Ten spins with all-to-all anisotropic exchange: bounds from sums of squares

Ten spins ½ in a fully symmetric state have ferromagnetic couplings along x and ferromagnetic ones along y, in a field (2, 0, 10). On the 11 states of S = 5, with [S_x, S_y] = iS_z,
H = −S_x² − 2 S_y² − 2 S_x − 10 S_z.
Bound the lowest eigenvalue E.

Bounds are rounded outwards (lower ones down, upper ones up). Gaps and percentages come from the printed numbers, unless stated otherwise.

A coherent state along the unit vector n has ⟨S_x²⟩ = 22.5 n_x² + 2.5, so ⟨H⟩ = −22.5 n_x² − 45 n_y² − 10 n_x − 50 n_z − 7.5. At n = (0.22, √0.638, 0.56), E ≤ −67.499. At the unrounded minimum the curvatures of ⟨H⟩/S are 8.000 and 13.00, so harmonic fluctuations would lower its −67.5000 by (√13.00 − √8.000)²/4, to −67.6510 (uncertified). With m the projection on the unrounded best n, the states m = 4 and 3 lie 10.5 and 20.0 above m = 5, and |⟨5|H|3⟩| ≈ 1.86. Mixing m ≥ 3 gives E ≤ −67.6849, m ≥ 1 gives E ≤ −67.7225 and m ≥ −3 gives E ≤ −67.7480.

Berezin–Lieb. H is an integral over coherent-state projectors, which resolve the identity, of a function found by S_x → 6 n_x and S_x² → 6·6.5 n_x² − 3. So E is at least that function's minimum on the sphere. The function is −39 n_x² − 78 n_y² − 12 n_x − 60 n_z + 9. Adding 78 (n² − 1) and completing squares, E ≥ 9 − 78 − 6²/39 − 30²/78 ≥ −81.462.

Real squares. Adding 2 times the Casimir S_x² + S_y² + S_z² = 30 gives H + 60 = S_x² + 2 S_z² − 2 S_x − 10 S_z. Completing each square, E ≥ −60 − 1² − 5²/2 ≥ −73.500. Equality would need the sharp values S_x = 1 and S_z = 2.5, against ΔS_x ΔS_y ≥ |⟨S_z⟩|/2 = 1.25.

Complex squares are positive too, and bring in the commutators:
A = 1.003 S_x + 0.05 iS_y − 0.985, A†A = 1.006009 S_x² + 0.0025 S_y² − 1.97591 S_x − 0.05015 S_z + 0.970225,
B = 2.003 S_z − 0.03 iS_y − 4.975, B†B = 0.0009 S_y² + 4.012009 S_z² − 0.06009 S_x − 19.92985 S_z + 24.750625.
With 2.003 times the Casimir,
H + 60.09 = 1.003 S_x² + 0.003 S_y² + 2.003 S_z² − 2 S_x − 10 S_z = A†A/1.003 + B†B/2.003 + r S_y² − 0.985²/1.003 − 4.975²/2.003,
where r = 0.003 − 0.05²/1.003 − 0.03²/2.003 ≈ 5.8×10⁻⁵ > 0. So E ≥ −60.09 − 0.985²/1.003 − 4.975²/2.003 ≥ −73.415.

Diagonalization gives E ≤ −67.895597, which is about 0.396 below the best coherent state's −67.5000. Gaps are shares of that 0.396. The ground state's unrounded moments give ⟨A†A/1.003⟩ ≈ 3.1, ⟨B†B/2.003⟩ ≈ 2.4 and ⟨r S_y²⟩ ≈ 0.00094. The harmonic estimate is too high by 62%. The best sums of squares of polynomials of degree d in the spin give these bounds, beside the (uncertified) moments of their dual solutions. Each row has its own certificate, which isn't printed, so d = 1 can beat the rounded squares above.
d | operators | E ≥ | gap | ⟨S_x²⟩ | ⟨S_y²⟩ | ⟨S_z²⟩ | ⟨S_x⟩ | ⟨S_z⟩ | time
1 | 4 | −73.410377 | 1393% | 1.02 | 22.81 | 6.17 | 0.97 | 2.48 | 10 ms
2 | 9 | −67.951247 | 14% | 4.93 | 16.18 | 8.90 | 1.41 | 2.79 | 50 ms
3 | 16 | −67.896269 | 0.17% | 5.01 | 16.10 | 8.90 | 1.41 | 2.79 | 0.1 s
4 | 25 | −67.895598 | 0.00025% | 5.01 | 16.09 | 8.90 | 1.41 | 2.79 | 0.4 s
exact | – | −67.895598 | – | 5.01 | 16.09 | 8.90 | 1.41 | 2.79 | –

For other spins, with the linear terms multiplied by S/5, the energy, that scale and each method's gap are below. The row S = 5 uses the figures above, and the others unrounded ones.
S | E ≤ | scale | Berezin–Lieb | real squares | d = 1 | d = 2
5/2 | −18.429 | 0.460 | 1580% | 531% | 516% | 0.16%
5 | −67.895 | 0.396 | 3426% | 1415% | 1393% | 14%
10 | −262.251 | 0.410 | 6323% | 2868% | 2843% | 29%
20 | −1032.317 | 0.779 | 6437% | 3039% | 3025% | 12%